# Onsager's bound, improved by the squares of the random-phase approximation: 6 electrons in 5 orbitals of formyl fluoride with its C–H bond stretched to 1.95 Å

Formyl fluoride (CHFO, SMILES O=CF), with its C–H bond stretched from 1.10 to 1.95 Å. Bond lengths in Å: O–C 1.17. We keep 6 electrons in 5 delocalized RHF/def2-SVP orbitals, named by their main parts, and freeze the other 18. Filled in the mean field: 1 = p(F) + π(O–C), 2 = p(F) − π(O–C), 3 = σ(C–H). Empty: 4 = σ*(C–H), 5 = π*(O–C). The exchange integrals (pq|pq) listed below are rounded up, to keep the repulsion positive.

H = Σ h_pq E_pq + ½ Σ (pq|rs) (E_pq E_rs − δ_qr E_ps), where E_pq = a†_p↑ a_q↑ + a†_p↓ a_q↓. It is defined by these rounded integrals, in millihartree, with h_pq = h_qp and (pq|rs) = (qp|rs) = (rs|pq). Any others are zero.
h11 = −2667, h22 = −2368, h33 = −2211, h44 = −1933, h55 = −2134, h12 = −62, h15 = 39, h25 = −127, h34 = −347
(11|11) = 697, (11|22) = 390, (11|33) = 285, (11|44) = 297, (11|55) = 388, (22|22) = 553, (22|33) = 291, (22|44) = 305, (22|55) = 496, (33|33) = 509, (33|44) = 484, (33|55) = 384, (44|44) = 500, (44|55) = 379, (55|55) = 561
(12|12) = 123, (13|13) = 6, (14|14) = 6, (15|15) = 54, (23|23) = 7, (24|24) = 7, (25|25) = 132, (34|34) = 160, (35|35) = 33, (45|45) = 25
(11|12) = 165, (11|15) = 64, (11|25) = 78, (11|34) = 75, (22|12) = −65, (22|15) = 24, (22|25) = −91, (22|34) = 81, (33|12) = −22, (33|15) = −50, (33|25) = 58, (33|34) = 41, (44|12) = −17, (44|15) = −37, (44|25) = 43, (44|34) = 4, (55|12) = −66, (55|15) = −40, (55|25) = 1, (55|34) = 131
(12|15) = 41, (12|25) = 62, (12|34) = −13, (13|14) = 4, (13|23) = −5, (13|24) = −4, (13|35) = −13, (13|45) = −10, (14|23) = −4, (14|24) = −3, (14|35) = −9, (14|45) = −7, (15|25) = −39, (15|34) = −26, (23|24) = 5, (23|35) = 13, (23|45) = 11, (24|35) = 10, (24|45) = 8, (25|34) = 30, (35|45) = 27

Proved bounds are rounded outwards, the gaps between them come from the printed numbers, and a number after “at most” is rounded up. Means, estimates and other approximate numbers below are rounded one at a time, so a list of them can miss its exact total in the last digit, and one that shows as zero may just be small. The bounds and gains that are used to compare choices come from unrounded coefficients, so a proof with rounded ones can differ from them. Choices that are combined are tuned again together, so their gains do not simply add.

The aim is to bound the lowest energy E of 6 electrons from below, by writing H as nonnegative operators plus a one-electron operator. Write E12 for E_pq with p = 1 and q = 2, n1 = E11, T12 = E12 + E21 and |A|² = A†A.

## The repulsion as a sum of squares

Measure the densities from their mean-field values: δn1 = n1 − 2, δn2 = n2 − 2, δn3 = n3 − 2, δn4 = n4 and δn5 = n5. Let X_pq be δn_p for p = q and T_pq for p < q, and W = ½ Σ (pq|rs) X_pq X_rs, summed over p ≤ q and r ≤ s. Then H − W = Σ h_pq E_pq + J − S. Here J is the mean field's Hartree potential less its Hartree energy, and S = ½ Σ (pr|rq) E_pq is the self-interaction:
J = −7382 + 2744 n1 + 2468 n2 + 2170 n3 + 2172 n4 + 2536 n5 + 156 T12 + 76 T15 + 90 T25 + 394 T34
S = 443 n1 + 411 n2 + 357.5 n3 + 349 n4 + 402.5 n5 + 26.5 T12 + 33 T15 − 14 T25 + 40.5 T34

Completing the square in each X in turn (a Cholesky factorization) writes W as a sum of squares of Hermitian operators, whose weights are all positive: δn1 349, δn2 167, δn3 170, δn4 19, δn5 36, T12 1.8, T13 3.0, T14 1.7, T15 1.6, T23 1.4, T24 1.7, T25 5.9, T34 33, T35 1.6, T45 1.2. Dropping W, as Onsager did, leaves
H ≥ −7382 − 366 n1 − 311 n2 − 398.5 n3 − 110 n4 − 0.5 n5 + 67.5 T12 + 82 T15 − 23 T25 + 6.5 T34
A one-electron operator is least when the lowest eigenvectors of its matrix are filled with two electrons each. Its eigenvalues, rounded down, are −426.9, −398.7, −267.9, −109.9 and 17.2, so E ≥ −7382 − 2·426.9 − 2·398.7 − 2·267.9 = −9569. Here and below, weights and slacks are shown rounded, but the weights' signs and the bounds on the eigenvalues were checked in exact arithmetic.

## A trial state

H is small enough to diagonalize numerically, so we use the ground state and its energy to choose a short trial state, allowing up to seven configurations and 26 determinants in all. For an upper bound, mix these configurations, where |↑↓202⟩ means a†_1↑ a†_2↓ a†_3↑ a†_3↓ a†_5↑ a†_5↓ acting on the vacuum, and so on:
φ1 = |22200⟩
φ2 = |22020⟩
φ3 = |20202⟩
φ4 = |↑↓202⟩ − |↓↑202⟩
φ5 = |2↑↓↑↓⟩ − |2↑↓↓↑⟩ − |2↓↑↑↓⟩ + |2↓↑↓↑⟩
φ6 = |20022⟩
φ7 = |02202⟩
The determinant |22200⟩ has the energy −2·2667 − 2·2368 − 2·2211 + 697 + 553 + 509 + 4·390 + 4·285 + 4·291 − 2·123 − 2·6 − 2·7 = −9141. By the Slater–Condon rules, the lower triangle of ⟨φi|H + 9141|φj⟩ is
φ1: 0
φ2: 160, 651
φ3: 132, 0, 926
φ4: 78, 0, −58, 2380
φ5: −80, −16, −16, −12, 2376
φ6: 0, 132, 160, 0, −80, 1517
φ7: 54, 0, 123, −518, 0, 0, 1678
Take ψ = 100 φ1 − 23 φ2 − 14 φ3 − 4 φ4 + 3 φ5 + 3 φ6 − 3 φ7. Then ⟨ψ|H + 9141|ψ⟩ = −672158 and ⟨ψ|ψ⟩ = 10811, so E ≤ −9141 − 672158/10811 ≤ −9203.1.

## Where the slack is

Dropping W treats every X as if it could stay at zero. But in |22200⟩ a transition density T_ia, from an orbital i to an emptier orbital a, has ⟨T_ia²⟩ = n_i − n_a, so the loss should be near ½ Σ (n_i − n_a)(ia|ia) = 6 + 54 + 7 + 132 + 160 + 33 = 392. The bounds are in fact about 365.9 apart, of which ⟨W⟩ in ψ is 283.0, and 82.8 is the one-electron operator's mean in ψ above its minimum. Rounding accounts for the remaining 0.1.

## Squares that nearly vanish on the ground state

The de-excitation E_ia gives zero on the mean-field state, so a square built around it wastes little. With a little T_ia added, w E_ia + c T_ia = (w + c) E_ia + c E_ai has the form of an annihilation operator of the random-phase approximation. For any C = Σ c_pq X_pq and w > 0,
|w E_ia + C|²/w = w E_ai E_ia + ½ (T_ia C + C T_ia) + C²/w + ½ [E_ai − E_ia, C].
The two middle terms come out of W. The commutator is a one-electron operator, by [E_pq, E_rs] = δ_qr E_ps − δ_ps E_rq. The first term has to be paid for by the gap between the two orbitals' levels, which are the coefficients of n_i and n_a in the bound on H above. The operator E_ai E_ia is at most 2, and vanishes if a is empty or i is full, so for any split w = u + v with u, v ≥ 0,
2u (2 − n_i) + 2v n_a − w E_ai E_ia ≥ 0.
Subtracting this from H raises level i by 2u and lowers level a by 2v. For an estimate take C = c T_ia alone. It uses up the term ½ K T_ia² of W, where K = (ia|ia), when c + c²/w = K/2, and its commutator c (n_a − n_i) then gains c for each electron that i has more than a. The levels meet when 2w + 2c reaches their gap Δ, which gives c = KΔ/(2K + 2Δ).

| excitation i → a | K | Δ | c | w | estimated gain |
| --- | --- | --- | --- | --- | --- |
| 1 → 4 | 6 | 256 | 3 | 125 | 6 |
| 1 → 5 | 54 | 365.5 | 23.5 | 159 | 47 |
| 2 → 4 | 7 | 201 | 3.4 | 97 | 7 |
| 2 → 5 | 132 | 310.5 | 46.3 | 109 | 93 |
| 3 → 4 | 160 | 288.5 | 51.5 | 93 | 103 |
| 3 → 5 | 33 | 398 | 15 | 184 | 30 |

Excitations that share an orbital have to share its distance from the Fermi level, so begin with the best set that share none, leaving out any that gains under a tenth as much as the largest. That is 2 → 5 and 3 → 4, for an estimated gain of 196. Once T_ia² is used up, W can stay positive only if its other terms with T_ia go too. So each further X_pq enters C with about (ia|pq)/(1 + 2c/w), less whatever any other squares already take of that coupling. Since all the levels have to fit around one Fermi level, we take w and its split into u and v from a numerical optimization of every coefficient, and then tune them to suit this rule for C.

For 2 → 5 take u = 47 and v = 27:
188 − 94 n2 + 54 n5 − 74 E52E25 ≥ 0
|74 E25 + C25|²/74 ≥ 0, with C25 = 41.7 T25 + 34 δn1 − 46 δn2 + 26 δn3 + 20 δn4 − 5 δn5 + 30 T12 − 17 T15 + 6.4 T34
½ [E52 − E25, C25] = −41.7 n2 + 41.7 n5 + 8.5 T12 + 15 T15 − 20.5 T25

For 3 → 4 take u = 90 and v = 0:
360 − 180 n3 − 90 E43E34 ≥ 0
|90 E34 + C34|²/90 ≥ 0, with C34 = 50.7 T34 + 32 δn1 + 42 δn2 + 17 δn3 + 62 δn5 − 9 T12 − 11 T15 + 7.7 T25
½ [E43 − E34, C34] = −50.7 n3 + 50.7 n4 + 8.5 T34

Subtract all these nonnegative operators from H. An exact Cholesky factorization confirms that what remains of W is still a sum of squares. Its terms in the T_ia² are roughly
3.0 T14² + 22 T15² + 3.5 T24² + 0.14 T25² + 0.19 T34² + 17 T35²
Dropping it leaves
H ≥ −7930 − 366 n1 − 175.3 n2 − 167.8 n3 − 160.7 n4 − 96.2 n5 + 59 T12 + 67 T15 − 2.5 T25 − 2 T34
Its eigenvalues, rounded down, are −397, −168.4, −161.6, −160.2 and −79.1, so E ≥ −7930 − 2·397 − 2·168.4 − 2·161.6 = −9384.

The lower bound is at most 180.9 below the upper bound. Evaluating each nonnegative part in ψ shows where that slack lies.

| part | slack |
| --- | --- |
| the bound on E52E25 | 3.6 |
| the square for 2 → 5 | 23.6 |
| the bound on E43E34 | 9.4 |
| the square for 3 → 4 | 10.7 |
| what remains of W | 90.7 |
| the one-electron part | 42.8 |
| rounding of the total and of the rows above | 0.1 |

## What to add next

- A square for another excitation takes its exchange integral out of W, but competes for the same gaps.
- The bound on E_ai E_ia is loose when both electrons have moved from i to a. Squares of pair operators can put that slack to use. A plain square leaves a loss of K − 2c = K²/(K + Δ), which is roughly twice the pair's true correlation energy, so they should win back about half of that.
- Any sum q of the δn is an integer, so q(q + 1) ≥ 0 and q(q − 1) ≥ 0. Subtracting a multiple of the first spends some of W to lower those orbitals' levels, and of the second to raise them, which can leave more room for u and v.
- A leftover term in T_ia lets the one-electron part mix i and a without paying any repulsion. Centring the squares on another density adds that density's potential, which can cancel the term.

With every coefficient optimized numerically, the inequalities used so far would give about −9379.0. The table has a selection of candidates. The last column is how much each candidate would add to that, optimized in the same way (computed, not proved).

| candidate | evidence | gain |
| --- | --- | --- |
| a square for 1 → 4 | what remains of W's T14² term is 6 in ψ, and level 4 is now 205 above level 1 | 3.5 |
| a square for 1 → 5 | what remains of W's T15² term is 40 in ψ, and level 5 is now 270 above level 1 | 53.8 |
| a square for 2 → 4 | what remains of W's T24² term is 7 in ψ, and level 4 is now 15 above level 2 | 1.4 |
| a square for 3 → 5 | what remains of W's T35² term is 31 in ψ, and level 5 is now 72 above level 3 | 10.5 |
| pair squares for 2 → 5 | ½ K²/(K + Δ) ≈ 19.7 | 14.8 |
| pair squares for 3 → 4 | ½ K²/(K + Δ) ≈ 28.5 | 13.0 |
| a downward shift of level 3 | now at −168 | 0.7 |
| an upward shift of level 4 | now at −161 | 2.3 |
| new centres | T15 has the coefficient 67, and level 5 is now 270 above level 1 | 25.1 |

Go through the best candidates in order of gain, keeping each that still adds enough to those already kept, up to three now and two more in a second and last round. What counts as enough is set afresh in each round, from its best gain and the distance to the upper bound. Take a square for 1 → 5, new centres and pair squares for 2 → 5, for a bound of about −9293.3.

After that the others would add: a square for 1 → 4, 3.7; a square for 2 → 4, 3.5; a square for 3 → 5, 14.0; pair squares for 3 → 4, 15.0; a downward shift of level 3, 1.7; an upward shift of level 4, 1.9.

Take pair squares for 3 → 4 and a square for 3 → 5 as well, for a bound of about −9264.2.

## The improved proof

Start again from Onsager's form of H, with new weights and with operators D in place of the C. The weights are found as before, and the D follow the same rule as the C. With that rule and the rounding, the proof can fall short of the optimized bound.

With the pair operator P_p = a_p↓ a_p↑, the bound on E_ai E_ia still holds after subtracting 2u |P_i†|² + 2v |P_a|². Put in their place 2u |P_i† + t P_a†|² + 2v |P_a + t P_i|², which nearly vanish if −t is near the amplitude for moving the pair from i to a. Since 2 (P_a†P_i + P_i†P_a) = T_ia² − 2 E_ai E_ia + n_a − n_i, 2|P_i|² ≤ n_i and 2|P_a†|² ≤ 2 − n_a, that gives
2u (2 − n_i) + 2v n_a + ½ s (T_ia² + n_a − n_i) + u t² (2 − n_a) + v t² n_i − w E_ai E_ia ≥ 0,
where s = 2 (u + v) t and w = u + v + s. We round u t² and v t² up.

For 2 → 5 take u = 56, v = 17 and s = 36, so that t ≈ 0.25:
231 − 128.9 n2 + 48.5 n5 + 18 T25² − 109 E52E25 ≥ 0
|109 E25 + D25|²/109 ≥ 0, with D25 = 34.8 T25 + 52 δn1 − 59 δn2 + 30 δn3 + 23 δn4 − 9 δn5 + 44 T12 − 13.5 T15 + 8.1 T34
½ [E52 − E25, D25] = −34.8 n2 + 34.8 n5 + 6.75 T12 + 22 T15 − 25 T25

For 3 → 4 take u = 78, v = 0 and s = 41, so that t ≈ 0.26:
322.8 − 176.5 n3 + 15.1 n4 + 20.5 T34² − 119 E43E34 ≥ 0
|119 E34 + D34|²/119 ≥ 0, with D34 = 42.8 T34 + 44 δn1 + 53 δn2 + 19 δn3 − δn4 + 75 δn5 − 8 T12 − 8.6 T15 + 8.8 T25
½ [E43 − E34, D34] = −42.8 n3 + 42.8 n4 + 10 T34

For 1 → 5 take u = 86 and v = 0:
344 − 172 n1 − 86 E51E15 ≥ 0
|86 E15 + D15|²/86 ≥ 0, with D15 = 19.8 T15 + 57 δn1 + 12 δn2 − 27 δn3 − 21 δn4 − 21 δn5 + 35 T12 − 10.6 T25 − 6.2 T34
½ [E51 − E15, D15] = −19.8 n1 + 19.8 n5 + 5.3 T12 + 39 T15 + 17.5 T25

For 3 → 5 take u = 0 and v = 18:
36 n5 − 18 E53E35 ≥ 0
|18 E35 + D35|²/18 ≥ 0, with D35 = 10.3 T35 − 6 T13 − 4 T14 + 6 T23 + 5 T24 + 12 T45
½ [E53 − E35, D35] = −10.3 n3 + 10.3 n5 − 3 T15 + 3 T25 − 6 T34

To recentre, replace each X by X − x in the D and in what remains of W, and each E_ia in its square by E_ia − x_ia/2. These squares stay nonnegative, and the commutators don't change. The x are tuned numerically along with the weights, and x_ia tends to have the opposite sign to the leftover coefficient of T_ia:
−0.04 for δn1, −0.12 for δn2, −0.12 for δn3, 0.16 for δn4, 0.12 for δn5, −0.14 for T12, −0.04 for T15, 0.12 for T25, −0.04 for T34
The old squares minus the new ones is linear in the X, and joins the one-electron part. It is Σ (pq|rs) x_pq (X_rs − ½ x_rs) + ½ Σ (w − 2s) x_ia (T_ia − ½ x_ia). That comes to
38.577 − 34.1 n1 − 14.58 n2 + 26.52 n3 + 27.78 n4 + 12.56 n5 − 17.7 T12 − 23.42 T15 + 17.58 T25 − 1.96 T34

Subtract all these nonnegative operators from H. An exact Cholesky factorization confirms that what remains of W is still a sum of squares. Its terms in the T_ia² are roughly
2.1 T14² + 0.35 T15² + 2.1 T24² + 0.13 T25² + 0.26 T34² + 0.31 T35²
Dropping it leaves
H ≥ −8241.223 − 208.3 n1 − 161.88 n2 − 142.38 n3 − 140.12 n4 − 137.34 n5 + 37.75 T12 + 0.58 T15 − 0.92 T25 + 0.54 T34
Its eigenvalues, rounded down, are −229.5, −142.6, −140.9, −140 and −137.3, so E ≥ −8241.223 − 2·229.5 − 2·142.6 − 2·140.9 = −9267.223.

The lower bound is at most 64.2 below the upper bound. Evaluating each nonnegative part in ψ shows where that slack lies.

| part | slack |
| --- | --- |
| the bound on E52E25 | 2.7 |
| the square for 2 → 5 | 8.8 |
| the bound on E43E34 | 0.6 |
| the square for 3 → 4 | 2.8 |
| the bound on E51E15 | 0.4 |
| the square for 1 → 5 | 10.3 |
| the bound on E53E35 | 1.7 |
| the square for 3 → 5 | 15.2 |
| what remains of W | 18.0 |
| the one-electron part | 3.5 |
| rounding of the total and of the rows above | 0.2 |

## Result

So, rounding outwards, −9267.3 ≤ E ≤ −9203.1 is proved for this Hamiltonian. The window is 64.2 millihartree wide, against the 62.1 by which the upper bound lies below the mean-field determinant. Diagonalizing in floating point gives E ≈ −9208.0, which isn't part of the proof.

# The same method for 6 electrons in 5 orbitals of formyl fluoride with its C–H bond stretched to 1.45 Å

Formyl fluoride (CHFO, SMILES O=CF), with its C–H bond stretched from 1.10 to 1.45 Å. Bond lengths in Å: O–C 1.17. We keep 6 electrons in 5 delocalized RHF/def2-SVP orbitals, named by their main parts, and freeze the other 18. Filled in the mean field: 1 = p(F) + π(O–C), 2 = σ(C–H), 3 = p(F) − π(O–C). Empty: 4 = π*(O–C), 5 = σ*(C–H). The exchange integrals (pq|pq) listed below are rounded up, to keep the repulsion positive.

H = Σ h_pq E_pq + ½ Σ (pq|rs) (E_pq E_rs − δ_qr E_ps), where E_pq = a†_p↑ a_q↑ + a†_p↓ a_q↓. It is defined by these rounded integrals, in millihartree, with h_pq = h_qp and (pq|rs) = (qp|rs) = (rs|pq). Any others are zero.
h11 = −2694, h22 = −2516, h33 = −2395, h44 = −2190, h55 = −1965, h13 = −56, h14 = 55, h25 = −304, h34 = −148
(11|11) = 692, (11|22) = 306, (11|33) = 391, (11|44) = 387, (11|55) = 311, (22|22) = 614, (22|33) = 314, (22|44) = 419, (22|55) = 569, (33|33) = 546, (33|44) = 497, (33|55) = 321, (44|44) = 560, (44|55) = 412, (55|55) = 574
(12|12) = 6, (13|13) = 124, (14|14) = 54, (15|15) = 5, (23|23) = 7, (24|24) = 35, (25|25) = 158, (34|34) = 134, (35|35) = 6, (45|45) = 26
(11|13) = 165, (11|14) = 62, (11|25) = 66, (11|34) = 79, (22|13) = −26, (22|14) = −58, (22|25) = 34, (22|34) = 67, (33|13) = −63, (33|14) = 23, (33|25) = 73, (33|34) = −89, (44|13) = −67, (44|14) = −39, (44|25) = 120, (44|34) = −2, (55|13) = −23, (55|14) = −49, (55|25) = 4, (55|34) = 56
(12|15) = 4, (12|23) = −6, (12|24) = −13, (12|35) = −4, (12|45) = −11, (13|14) = 41, (13|25) = −13, (13|34) = 62, (14|25) = −25, (14|34) = −40, (15|23) = −4, (15|24) = −9, (15|35) = −3, (15|45) = −8, (23|24) = 14, (23|35) = 5, (23|45) = 12, (24|35) = 11, (24|45) = 28, (25|34) = 29, (35|45) = 10

The aim is to bound the lowest energy E of 6 electrons from below, by writing H as nonnegative operators plus a one-electron operator.

## The repulsion as a sum of squares

Measure the densities from their mean-field values: δn1 = n1 − 2, δn2 = n2 − 2, δn3 = n3 − 2, δn4 = n4 and δn5 = n5. Then H − W = Σ h_pq E_pq + J − S.
J = −7748 + 2778 n1 + 2468 n2 + 2502 n3 + 2606 n4 + 2402 n5 + 152 T13 + 54 T14 + 346 T25 + 114 T34
S = 440.5 n1 + 410 n2 + 408.5 n3 + 404.5 n4 + 384.5 n5 + 26.5 T13 + 32 T14 + 37.5 T25 − 13 T34

Completing the square in each X in turn (a Cholesky factorization) writes W as a sum of squares of Hermitian operators, whose weights are all positive: δn1 346, δn2 239, δn3 142, δn4 33, δn5 22, T12 3.0, T13 1.7, T14 1.1, T15 1.2, T23 0.50, T24 2.9, T25 37, T34 5.9, T35 1.0, T45 1.3. Dropping W, as Onsager did, leaves
H ≥ −7748 − 356.5 n1 − 458 n2 − 301.5 n3 + 11.5 n4 + 52.5 n5 + 69.5 T13 + 77 T14 + 4.5 T25 − 21 T34
Its eigenvalues, rounded down, are −458.1, −417.2, −256.5, 27.1 and 52.5, so E ≥ −7748 − 2·458.1 − 2·417.2 − 2·256.5 = −10011.6.

## A trial state

H is small enough to diagonalize numerically, so we use the ground state and its energy to choose a short trial state, allowing up to seven configurations and 26 determinants in all. For an upper bound, mix these configurations, where |↑2↓20⟩ means a†_1↑ a†_2↑ a†_2↓ a†_3↓ a†_4↑ a†_4↓ acting on the vacuum, and so on:
φ1 = |22200⟩
φ2 = |20202⟩
φ3 = |22020⟩
φ4 = |↑2↓20⟩ − |↓2↑20⟩
φ5 = |02220⟩
φ6 = |2↑↓↑↓⟩ − |2↑↓↓↑⟩ − |2↓↑↑↓⟩ + |2↓↑↓↑⟩
φ7 = |↑↑2↓↓⟩ + |↑↓2↑↓⟩ − 2|↑↓2↓↑⟩ − 2|↓↑2↑↓⟩ + |↓↑2↓↑⟩ + |↓↓2↑↑⟩
The determinant |22200⟩ has the energy −2·2694 − 2·2516 − 2·2395 + 692 + 614 + 546 + 4·306 + 4·391 + 4·314 − 2·6 − 2·124 − 2·7 = −9588. By the Slater–Condon rules, the lower triangle of ⟨φi|H + 9588|φj⟩ is
φ1: 0
φ2: 158, 1114
φ3: 134, 0, 912
φ4: 80, 0, −62, 2378
φ5: 54, 0, 124, −518, 1674
φ6: −80, −10, −10, −6, 0, 3302
φ7: 150, 84, 0, 102, 84, 108, 14880
Take ψ = 100 φ1 − 14 φ2 − 14 φ3 − 4 φ4 − 3 φ5 + 2 φ6 − φ7. Then ⟨ψ|H + 9588|ψ⟩ = −502206 and ⟨ψ|ψ⟩ = 10461, so E ≤ −9588 − 502206/10461 ≤ −9636.0.

## Where the slack is

Dropping W treats every X as if it could stay at zero. But in |22200⟩ a transition density T_ia, from an orbital i to an emptier orbital a, has ⟨T_ia²⟩ = n_i − n_a, so the loss should be near ½ Σ (n_i − n_a)(ia|ia) = 54 + 5 + 35 + 158 + 134 + 6 = 392. The bounds are in fact about 375.6 apart, of which ⟨W⟩ in ψ is 306.2, and 69.4 is the one-electron operator's mean in ψ above its minimum.

## Squares that nearly vanish on the ground state

| excitation i → a | K | Δ | c | w | estimated gain |
| --- | --- | --- | --- | --- | --- |
| 1 → 4 | 54 | 368 | 23.55 | 160 | 47 |
| 1 → 5 | 5 | 409 | 2.5 | 202 | 5 |
| 2 → 4 | 35 | 469.5 | 16.3 | 218 | 33 |
| 2 → 5 | 158 | 510.5 | 60.3 | 195 | 121 |
| 3 → 4 | 134 | 313 | 47 | 110 | 94 |
| 3 → 5 | 6 | 354 | 3 | 174 | 6 |

Excitations that share an orbital have to share its distance from the Fermi level, so begin with the best set that share none, leaving out any that gains under a tenth as much as the largest. That is 2 → 5 and 3 → 4, for an estimated gain of 215. Once T_ia² is used up, W can stay positive only if its other terms with T_ia go too. So each further X_pq enters C with about (ia|pq)/(1 + 2c/w), less whatever any other squares already take of that coupling.

For 2 → 5 take u = 170 and v = 12:
680 − 340 n2 + 24 n5 − 182 E52E25 ≥ 0
|182 E25 + C25|²/182 ≥ 0, with C25 = 58.8 T25 + 37 δn1 + 18 δn2 + 48 δn3 + 73 δn4 − 10 T13 − 14 T14 + 11 T34
½ [E52 − E25, C25] = −58.8 n2 + 58.8 n5 + 9 T25

For 3 → 4 take u = 90 and v = 0:
360 − 180 n3 − 90 E43E34 ≥ 0
|90 E34 + C34|²/90 ≥ 0, with C34 = 44.3 T34 + 37 δn1 + 33 δn2 − 48 δn3 − 5 δn4 + 28 δn5 + 32 T13 − 19 T14 + 5.4 T25
½ [E43 − E34, C34] = −44.3 n3 + 44.3 n4 + 9.5 T13 + 16 T14 − 21.5 T34

Subtract all these nonnegative operators from H. An exact Cholesky factorization confirms that what remains of W is still a sum of squares. Its terms in the T_ia² are roughly
22 T14² + 2.5 T15² + 18 T24² + 0.88 T25² + 0.23 T34² + 3.0 T35²
Dropping it leaves
H ≥ −8788 − 356.5 n1 − 59.2 n2 − 77.2 n3 − 32.8 n4 − 30.3 n5 + 60 T13 + 61 T14 − 4.5 T25 + 0.5 T34
Its eigenvalues, rounded down, are −379.2, −68.4, −59.9, −29.7 and −19.1, so E ≥ −8788 − 2·379.2 − 2·68.4 − 2·59.9 = −9803.

The lower bound is at most 167.0 below the upper bound.

| part | slack |
| --- | --- |
| the bound on E52E25 | 7.3 |
| the square for 2 → 5 | 8.3 |
| the bound on E43E34 | 3.9 |
| the square for 3 → 4 | 20.6 |
| what remains of W | 91.0 |
| the one-electron part | 35.8 |
| rounding of the total and of the rows above | 0.1 |

## What to add next

With every coefficient optimized numerically, the inequalities used so far would give about −9795.6. The table has a selection of candidates. The last column is how much each candidate would add to that, optimized in the same way (computed, not proved).

| candidate | evidence | gain |
| --- | --- | --- |
| a square for 1 → 4 | what remains of W's T14² term is 40 in ψ, and level 4 is now 324 above level 1 | 48.5 |
| a square for 1 → 5 | what remains of W's T15² term is 5 in ψ, and level 5 is now 326 above level 1 | 4.3 |
| a square for 2 → 4 | what remains of W's T24² term is 33 in ψ, and level 4 is now 26 above level 2 | 19.4 |
| a square for 3 → 5 | what remains of W's T35² term is 6 in ψ, and level 5 is now 47 above level 3 | 1.3 |
| pair squares for 2 → 5 | ½ K²/(K + Δ) ≈ 18.7 | 12.6 |
| pair squares for 3 → 4 | ½ K²/(K + Δ) ≈ 20.1 | 12.2 |
| a downward shift of level 2 | now at −59 | 0.4 |
| an upward shift of level 4 | now at −33 | 0.9 |
| new centres | T14 has the coefficient 61, and level 4 is now 324 above level 1 | 18.3 |

Take a square for 1 → 4, a square for 2 → 4 and new centres, for a bound of about −9713.1.

After that the others would add: a square for 1 → 5, 2.7; a square for 3 → 5, 2.4; pair squares for 2 → 5, 14.1; pair squares for 3 → 4, 12.6; a downward shift of level 2, 1.5; an upward shift of level 4, 1.5.

Take pair squares for 2 → 5 and pair squares for 3 → 4 as well, for a bound of about −9686.4.

## The improved proof

Start again from Onsager's form of H, with new weights and with operators D in place of the C.

For 2 → 5 take u = 112, v = 32 and s = 52, so that t ≈ 0.18:
455.4 − 248.9 n2 + 86.3 n5 + 26 T25² − 196 E52E25 ≥ 0
|196 E25 + D25|²/196 ≥ 0, with D25 = 42.8 T25 + 46 δn1 + 18 δn2 + 56 δn3 + 83 δn4 − 2 δn5 − 10 T13 − 10.7 T14 + 11.4 T34
½ [E52 − E25, D25] = −42.8 n2 + 42.8 n5 + 10 T25

For 3 → 4 take u = 83, v = 0 and s = 38, so that t ≈ 0.23:
340.8 − 185 n3 + 14.6 n4 + 19 T34² − 121 E43E34 ≥ 0
|121 E34 + D34|²/121 ≥ 0, with D34 = 35.4 T34 + 55 δn1 + 36 δn2 − 59 δn3 − 11 δn4 + 31 δn5 + 45 T13 − 13.8 T14 + 7.1 T25
½ [E43 − E34, D34] = −35.4 n3 + 35.4 n4 + 6.9 T13 + 22.5 T14 − 24 T34

For 1 → 4 take u = 107 and v = 0:
428 − 214 n1 − 107 E41E14 ≥ 0
|107 E14 + D14|²/107 ≥ 0, with D14 = 20.7 T14 + 57 δn1 − 34 δn2 + 11 δn3 − 23 δn4 − 30 δn5 + 36 T13 − 5.8 T25 − 12.2 T34
½ [E41 − E14, D14] = −20.7 n1 + 20.7 n4 + 6.1 T13 + 40 T14 + 18 T34

For 2 → 4 take u = 35 and v = 0:
140 − 70 n2 − 35 E42E24 ≥ 0
|35 E24 + D24|²/35 ≥ 0, with D24 = 12.3 T24 − 8 T12 − 5 T15 + 8 T23 + 6 T35 + 16 T45
½ [E42 − E24, D24] = −12.3 n2 + 12.3 n4 − 4 T14 − 8 T25 + 4 T34

To recentre, replace each X by X − x in the D and in what remains of W, and each E_ia in its square by E_ia − x_ia/2. The x are tuned numerically along with the weights, and x_ia tends to have the opposite sign to the leftover coefficient of T_ia:
−0.02 for δn1, −0.06 for δn2, −0.1 for δn3, 0.14 for δn4, 0.06 for δn5, −0.1 for T13, −0.06 for T25, 0.12 for T34
The old squares minus the new ones is linear in the X, and joins the one-electron part. It is Σ (pq|rs) x_pq (X_rs − ½ x_rs) + ½ Σ (w − 2s) x_ia (T_ia − ½ x_ia). That comes to
−36.006 − 9.44 n1 + 27.04 n2 − 1.18 n3 + 19.8 n4 + 28.44 n5 − 10.38 T13 − 15.86 T14 − 1.08 T25 + 17.22 T34

Subtract all these nonnegative operators from H. An exact Cholesky factorization confirms that what remains of W is still a sum of squares. Its terms in the T_ia² are roughly
0.14 T14² + 1.8 T15² + 0.88 T24² + 0.12 T25² + 0.19 T34² + 2.0 T35²
Dropping it leaves
H ≥ −9148.206 − 131.24 n1 − 56.96 n2 − 82.28 n3 − 51.7 n4 − 48.16 n5 + 46.12 T13 + 2.64 T14 + 1.42 T25 − 1.78 T34
Its eigenvalues, rounded down, are −159.1, −57.2, −54.6, −51.6 and −48, so E ≥ −9148.206 − 2·159.1 − 2·57.2 − 2·54.6 = −9690.006.

The lower bound is at most 54.1 below the upper bound.

| part | slack |
| --- | --- |
| the bound on E52E25 | 1.3 |
| the square for 2 → 5 | 2.1 |
| the bound on E43E34 | 2.0 |
| the square for 3 → 4 | 7.5 |
| the bound on E41E14 | 0.6 |
| the square for 1 → 4 | 6.8 |
| the bound on E42E24 | 2.8 |
| the square for 2 → 4 | 11.3 |
| what remains of W | 15.4 |
| the one-electron part | 4.3 |

## Result

So, rounding outwards, −9690.1 ≤ E ≤ −9636.0 is proved for this Hamiltonian. The window is 54.1 millihartree wide, against the 48 by which the upper bound lies below the mean-field determinant. Diagonalizing in floating point gives E ≈ −9639.5, which isn't part of the proof.